Boundary terms in a cluster bound for the attractive Hubbard model on a chain with triangles, four-rings and four sites per cell at n = 1

Spin-½ electrons move on an infinite one-dimensional lattice with sites A, B, C and D in each cell. Each cell's bonds, with the far end's cell offset in brackets, are of three types:
  α: A–B, A–D, B–D
  β: A–C, B–C, C–D
  γ: A–D(1), B–A(1), D–B(1)
Coordination numbers are 5 for A, B and D, and 3 for C.

  H = −Σ_bonds t T_ij + Σ_sites U d_i,

with T_ij = Σ_σ (c†_iσ c_jσ + h.c.), n_i = n_i↑ + n_i↓ and d_i = n_i↑ n_i↓. Here t = 1 and U = −3. There is n = 1 electron per site, and e is the ground-state energy per site.

Take the cluster A0 B0 C0 D0 A1 B1, with sites numbered 1 to 6 in that order. Sites are named by position, so B1 is site B of cell 1. Which equalities between the means of equivalent operators raise its lower bound on e most, starting from equal weights?

Bounds are rounded outwards (lower ones down, upper ones up). Gaps and percentages come from the printed numbers.

Averaging a ground state over the lattice's symmetries keeps its energy and gives equivalent terms equal means. The equivalent sites are A ~ B ~ D. So if a cluster operator h has the same total coefficient, for each type of term, as one cell of H − μ Σ n_i, then 4e − 4μ = ⟨h⟩, which is at least the lowest level λ of h over all sectors of particle number and Sᶻ. Each bound has its own best μ, and a cluster's means refer to a mixture of the lowest states of h with the right density. The cluster has the bonds α 12 14 24 56, β 13 23 34, γ 25 46. Equal weights give
  h = −0.75(T_12 + T_14 + T_24 + T_56) − (T_13 + T_23 + T_34) − 1.5(T_25 + T_46) − 1.8(d_1 + d_2 + d_4 + d_5 + d_6) − 3 d_3 − μ[0.6(n_1 + n_2 + n_4 + n_5 + n_6) + n_3],
and e ≥ −3.2372 at μ ≈ −0.58. The largest sector has 400 states. Some of the means that should agree are (uncertified)
  d_1 0.119, d_2 0.259, d_4 0.259, d_5 0.488, d_6 0.488;
  T_12 0.596, T_14 0.596, T_24 0.035, T_56 0.450;
  T_13 1.339, T_23 0.784, T_34 0.784;
  n_1 0.526, n_2 0.914, n_4 0.914, n_5 1.323, n_6 1.323.

Upper bounds come from trial states. Uncorrelated sites, filled at random so as to minimize just the on-site terms, have energy −1.5. A BCS state (on-site pair amplitudes up to 0.29) gives e ≤ −2.5312. Matrix-product states of bond dimension 16, 40 and 100 give e ≤ −2.4278, −2.4909 and −2.5714. A gap is the distance from a lower bound to −2.5714, relative to the energy −1.5 + 2.5714 = 1.0714 gained over the uncorrelated sites.

If operators F and G are equivalent in the lattice, a multiple of F − G may be added to h, and the best one forces ⟨F⟩ = ⟨G⟩. We write Y_ij = Σ_σ (c†_iσ c_jσ + h.c.)(n_i,−σ − n_j,−σ)². For the five types of operator whose means disagree most, among simple ones on up to three orbitals, imposing just the most violated relation gives
  n_5 n_6 − n_1 n_2, with mean 1.287: e ≥ −3.1895;
  n_5 T_46 − n_1 T_46, with mean 1.286: e ≥ −3.1984;
  n_6 T_25 − n_1 T_25, with mean 1.286: e ≥ −3.1984;
  n_4 T_13 − n_1 T_23, with mean 0.913: e ≥ −3.1964;
  n_3 n_4 n_5 − n_1 n_3 n_6, with mean 0.829: e ≥ −3.2174.
Each step below makes such trials and keeps the best, reoptimizing all coefficients. An arrow is a translation, and ~ another symmetry.
step | F | G | their sites | ⟨F⟩, ⟨G⟩ before | both after | lower bound | its rise as a share of the starting gap
1 | n_5 n_6 | n_1 n_2 | A1 B1 → A0 B0 | 1.721, 0.434 | 1.124 | −3.1895 | 7.2%
2 | n_6 T_14 | n_5 T_24 | B1 A0 D0 ~ A1 B0 D0 | 0.983, −0.010 | 0.453 | −3.1412 | 7.3%
3 | Y_13 | Y_34 | A0 C0 ~ C0 D0 | 1.154, 0.382 | 0.729 | −3.1098 | 4.7%
4 | n_5 T_12 | n_6 T_24 | A1 A0 B0 ~ B1 B0 D0 | 1.065, 0.254 | 0.645 | −3.0831 | 4.0%
5 | n_1 T_36 | n_4 T_35 | A0 C0 B1 ~ D0 C0 A1 | 0.177, −0.310 | −0.176 | −3.0742 | 1.3%
6 | n_4 T_26 | n_2 T_15 | D0 B0 B1 ~ B0 A0 A1 | −0.413, −0.749 | −0.520 | −3.0679 | 0.9%
7 | n_2 n_3 n_6 | n_1 n_3 n_5 | B0 C0 B1 ~ A0 C0 A1 | 0.804, 0.460 | 0.619 | −3.0640 | 0.6%
8 | n_2 d_1 | n_4 d_2 | B0 A0 ~ D0 B0 | 0.574, 0.368 | 0.474 | −3.0522 | 1.8%
9 | n_2 n_4 | n_5 n_6 | B0 D0 ~ A1 B1 | 1.377, 1.165 | 1.239 | −3.0351 | 2.6%
10 | n_2 T_13 | n_4 T_23 | B0 A0 C0 ~ D0 B0 C0 | 1.090, 0.714 | 0.903 | −3.0278 | 1.1%
11 | Y_45 | Y_16 | D0 A1 ~ A0 B1 | −0.156, −0.305 | −0.187 | −3.0254 | 0.4%
12 | d_5 T_46 | d_4 T_25 | A1 D0 B1 ~ D0 B0 A1 | 0.656, 0.489 | 0.574 | −3.0191 | 0.9%

Steps 1, 2, 3, 4, 5, 6, 7, 8, 9, 10, 11 and 12 bring in operators that h did not contain. Rounded to three decimals, the final certificate, at μ = −1.546, adds to h
  0.95(n_5 n_6 − n_1 n_2) + 0.262(n_6 T_14 − n_5 T_24) + 0.157(Y_13 − Y_34) + 0.115(n_5 T_12 − n_6 T_24) − 0.03(n_1 T_36 − n_4 T_35) + 0.194(n_4 T_26 − n_2 T_15) + 0.091(n_2 n_3 n_6 − n_1 n_3 n_5) + 1.428(n_2 d_1 − n_4 d_2) + 0.755(n_2 n_4 − n_5 n_6) + 0.179(n_2 T_13 − n_4 T_23) + 0.179(Y_45 − Y_16) + 0.302(d_5 T_46 − d_4 T_25).
With 0, 1, 2, … electrons the lowest levels are about 0.00, −2.11, −4.70, −4.90, −5.892, −5.893, −5.892, −5.887, −5.893, −4.56, −4.15, −1.48, 0.37. The proved minimum gives e ≥ [−5.8928 − 1.546 × 4]/4 = −3.0192. A separate certificate, not shown, has less rounded coefficients, and its own minimum over all particle numbers gives −3.0191.

Optimizing the weights of H's terms imposes 14 relations and gives −3.0465. Whole families, with S_i the spin at i, P_ij = c†_i↑ c†_i↓ c_j↓ c_j↑ + h.c., X_ij = Σ_σ (c†_iσ c_jσ + h.c.) n_i,−σ, S_ij = ½ c†_i σ c_j + h.c. (σ being the Pauli matrices) and R_kij = c†_k↑ c†_k↓ (c_i↓ c_j↑ + c_j↓ c_i↑) + h.c., add to that:
family | more relations | lower bound | share of that gap closed
+ n_k T_ij | 36 | −2.9920 | 11%
+ S_k·S_ij | 36 | −2.9990 | 10%
+ d_k T_ij | 36 | −3.0011 | 10%
+ R_kij | 36 | −3.0023 | 9.3%
+ T_ij | 3 | −3.0036 | 9.0%
+ Y_ij | 9 | −3.0089 | 7.9%
+ X_ij | 22 | −3.0160 | 6.4%
+ n_k S_i·S_j | 36 | −3.0256 | 4.4%
+ d_k S_i·S_j | 36 | −3.0258 | 4.4%
+ P_ij | 9 | −3.0273 | 4.0%
+ S_i·S_j | 9 | −3.0337 | 2.7%
+ n_k n_i n_j | 11 | −3.0346 | 2.5%
+ n_i n_j | 9 | −3.0350 | 2.4%
+ n_i d_j | 22 | −3.0361 | 2.2%
+ d_i d_j | 9 | −3.0441 | 0.5%
+ the families on up to two orbitals together | 92 | −2.9822 | 14%
The first eight families' largest mismatches at the optimized weights are n_6 T_45 −0.475 against n_4 T_16 −1.174; S_5·S_12 0.188 against S_2·S_56 0.079; d_6 T_45 −0.176 against d_4 T_16 −0.436; R_456 −0.153 against R_614 −0.383; T_26 −0.348 against T_15 −0.830; Y_26 −0.182 against Y_15 −0.585; X_26 −0.242 against X_15 −0.427; n_2 S_4·S_5 −0.024 against n_4 S_1·S_6 −0.104.
The last row took 6 s from a warm start, and the twelve chosen relations reach 86% of its gain over their starting point.

The gap 0.4108 of the best bound splits among the terms of H by the difference of their uncertified means:
term | coefficient per site | mean in the bound | in the best trial state | part of the gap
d_i on A, B and D | −2.25 | 0.3932 | 0.4239 | −0.069
d_i on C | −0.75 | 0.1323 | 0.0999 | 0.024
T_ij on α bonds | −0.75 | 0.3282 | 0.3858 | −0.043
T_ij on β bonds | −0.75 | 0.8533 | 0.8520 | 0.001
T_ij on γ bonds | −0.75 | 1.4829 | 0.8192 | 0.498

Result: −2.9822 ≤ e ≤ −2.5714, a gap of 38%. The lower bound comes from adding the families on up to two orbitals together, by a separate certificate that is not shown. The best mean-field energy found, −2.5312, is too high by 0.0402 to 0.4510.